A Delsarte–Yudin test of a cyclic code of length 6 and dimension 3 over GF(3) as a ground state of 1/(r² + 1) on S¹¹

N = 27 classical particles lie on the unit sphere in ℝ¹², and r is the chord between two. The energy E sums 1/(r² + 1) over all 351 pairs, and E₀ is its minimum. The candidate is the sequences of length 6 over GF(3) that obey the linear recurrence with characteristic polynomial z³ + 2z² + 2z + 1, with each symbol replaced by a vertex of an equilateral triangle centred at 0 and the whole vector normalized.

Bounds are rounded outwards (lower ones down, upper ones up) after allowing for numerical error, which can move even a round value. Unlike other decimals, differences from a bound (also as percentages) use its printed value, and shares of the slack are rounded so that they add up.

Words that differ in w places have the inner product 1 − (1/4)w. The code is linear, and listing it gives each word's partners as 4 at w = 3, 18 at w = 4, 4 at w = 6.

With t = x·y = 1 − r²/2, a pair has f(t) = 1/(3 − 2t). The zonal polynomials of S¹¹ are P₁ = t, P₂ = (12t² − 1)/11, P₃ = (14t³ − 3t)/11, P₄ = (224t⁴ − 84t² + 3)/143, P₅ = (288t⁵ − 160t³ + 15t)/143, … Decimals are calculated from unrounded values, and then rounded.
t | partners n | f | P₂ | P₃ | P₄ | P₅
−1/2 | 4 | 1/4 | 2/11 | −1/44 | −4/143 | 7/286
0 | 18 | 1/3 | −1/11 | 0 | 3/143 | 0
1/4 | 4 | 2/5 | −1/44 | −17/352 | −1/104 | 49/4576
So E/N = ½ Σ n f = 43/10. The candidate's structure factors S_k = 1 + Σ n P_k are S₁ = 0, S₂ = 0, S₃ = 63/88, S₄ = 27/22, S₅ = 1305/1144, so it's a 2-design. Any configuration's S_k are sums of squares, and for h = Σ c_k P_k,
2E/N = 27c₀ − h(1) + Σ n (f − h) + Σ_(k≥1) c_k S_k.
A bound needs h ≤ f and c₁, c₂, … ≥ 0.

Interpolating f at its own −1/2, −1/2, 0, 0, 1/4, 1/4 gives Newton coefficients 1/4, 1/8, 1/12, 1/18, 2/45, 8/225, and h = 26227/75600 + (31/126) P₁ + (1727/10800) P₂ + (1067/11340) P₃ + (143/3150) P₄ + (143/8100) P₅. It proves E₀/N ≥ 4.2283, and misses the candidate by (c₃S₃ + c₄S₄ + c₅S₅)/2 ≈ 0.072.

In an ideal 3-design, the 26 partners would have Σt = −1, Σt² = 5/4, Σt³ = −1. Gauss quadrature puts them at the roots of 56t² + 44t − 1, that is at −0.8078, 0.0221, with weights 1.9, 24.1. Let h touch f nearby. The divided differences of f at −2/3, −2/3, 0, 0 are
order 0: 3/13, 3/13, 1/3, 1/3
order 1: 18/169, 2/13, 2/9
order 2: 12/169, 4/39
order 3: 8/169
Newton's products expand as
t + 2/3 = 2/3 + P₁
(t + 2/3)² = 19/36 + (4/3) P₁ + (11/12) P₂
(t + 2/3)²t = 1/9 + (83/126) P₁ + (11/9) P₂ + (11/14) P₃
So h = 524/1521 + (2474/10647) P₁ + (187/1521) P₂ + (44/1183) P₃. The slack f − h = (8/169)(t + 2/3)²t²/(3/2 − t) is nonnegative on [−1, 1). Hence E₀/N ≥ (27c₀ − h(1))/2 = (27 × 524/1521 − 1121/1521)/2, and
4.2823 ≤ E₀/N ≤ 4.3000.

These bounds differ by 0.0177, which is 8.3% of the 0.212 saved over random positions. Of the slack, 1.9% comes from t = −1/2, 22.6% from t = 1/4 and 75.5% from S₃. The candidate is not a ground state: numerical descent reaches a verified E/N ≤ 4.2856, which is below the candidate's E/N by 0.0144, or 81% of the gap. So 4.2823 ≤ E₀/N ≤ 4.2856.

Lower degrees give 4.224 (degree 1, contacts at −0.038) and 4.277 (degree 2, contacts at −1, 0.01).